He⁺ in a hard sphere with a magnetic field

In atomic units and without spin, H = ½(p + A)² − 2/r, with A = 2(−y, x, 0), in the continuum ball r < 2, with ψ = 0 at its wall. Enclose E, the lowest level with L_z = 0 and odd parity in z. Levels are counted within that sector.

Bounds are rounded outwards (lower ones and floors down, upper ones up). Gaps come from the printed numbers.

Split off U = 2(x² + y²), which is at least 0 in the ball. The rest, including 2L_z, separates, and local energies bound its first levels:
level | orbital | at least
1 | 2p | 0.574
2 | 4f | 4.572
3 | 3p | 5.046
4 | 6h | 9.547

Try f = r(2 − r)Y(1, 0), where Y(ℓ, m) are normalized spherical harmonics with Condon–Shortley signs.
  (x² + y²)Y(1, 0) = r²[(2/5)Y(1, 0) − (2√21/35)Y(3, 0)], and ⟨r²⟩ = 5/3.
With ⟨½p²⟩ = 21/8 and ⟨1/r⟩ = 7/8, E ≤ 2.625 − 1.75 + 4/3 ≤ 2.209, and the variance is 5.726. Temple's bound E ≥ ⟨H⟩ − variance/(ρ − ⟨H⟩) needs a floor ρ under level 2 but above ⟨H⟩, and 4.572 is one.

To raise it, replace U by sU, so that every level rises with s. A floor ρ for one level then stays valid at larger s. There, each negative root of (H − ρ)v = μ(H − ρ)²v in a basis gives a floor ρ + 1/μ for one of the levels below (Lehmann). With 56 polynomials, and each s chosen beforehand from their Ritz values:
s | floor used | new floors, from level 1 | seconds, given the matrices
1 | 9.547 for level 4 | 1.441, 5.533, 6.856 | 0.003
With ρ = 5.533 as the floor for level 2, the single function f gives about 2.2083 − 5.726/3.325, so E ≥ 0.4. Four orthogonal functions, each normalized, do better:
function | row of H | row of H² | coefficient
r(2 − r)Y(1, 0) | 2.208, 1.878, −0.965, 0 | 10.603, 25.577, −11.255, −5.822 | 20
r(2 − r)(r − 5/4)Y(1, 0) | 1.878, 7.190, −0.747, −0.718 | 25.577, 97.500, −17.161, −25.148 | −4
r³(2 − r)Y(3, 0) | −0.965, −0.747, 7.756, 3.794 | −11.255, −17.161, 92.960, 160.022 | 4
r³(2 − r)(r − 3/2)Y(3, 0) | 0, −0.718, 3.794, 17.122 | −5.822, −25.148, 160.022, 578.001 | −1
That mixture has ⟨H⟩ ≈ 672.386/433 ≈ 1.553, ⟨H²⟩ ≈ 1274.113/433 ≈ 2.943 and variance 0.531, so 1.41 ≤ E ≤ 1.56.

Lehmann's lower bound is Temple's for the best mixture. Here it and Ritz's upper bound use polynomials in r, x, y and z that vanish at the wall, and Δ ≈ 4.09 is the distance to level 2.
degree | functions | Lehmann from 4.572 | Lehmann from 5.533 | Ritz | gap/Δ | seconds, given the matrices
2 | 1 | −0.3 | 0.4 | 2.3 | 0.46 | 0.003
3 | 2 | 1.26 | 1.35 | 1.58 | 0.056 | 0.003
4 | 4 | 1.394 | 1.426 | 1.472 | 0.011 | 0.004
5 | 6 | 1.430 | 1.4350 | 1.4443 | 0.0023 | 0.003
6 | 9 | 1.4385 | 1.44101 | 1.44187 | 2.1e-4 | 0.003
8 | 16 | 1.441242 | 1.441277 | 1.441294 | 4.2e-6 | 0.003
10 | 25 | 1.44128842 | 1.44128851 | 1.44128878 | 6.6e-8 | 0.004

The best function has ⟨x² + y²⟩ ≈ 0.369 (f has 0.667), and its largest weights are 0.9791 on Y(1, 0), 0.0207 on Y(3, 0), 1.9e-4 on Y(5, 0) and 9.2e-7 on Y(7, 0) (uncertified).

Scaling the applied field:
factor | steps in s | level 2's floor before | after | lower | upper
0.1 | 0 | 4.572 | 4.572 | 0.58446 | 0.58447
0.3 | 0 | 4.572 | 4.572 | 0.66572 | 0.66574
0.7 | 1 | 4.572 | 4.973 | 1.03588 | 1.03590
1 | 1 | 4.572 | 5.533 | 1.44128 | 1.44129
1.3 | 1 | 4.572 | 5.932 | 1.91005 | 1.91006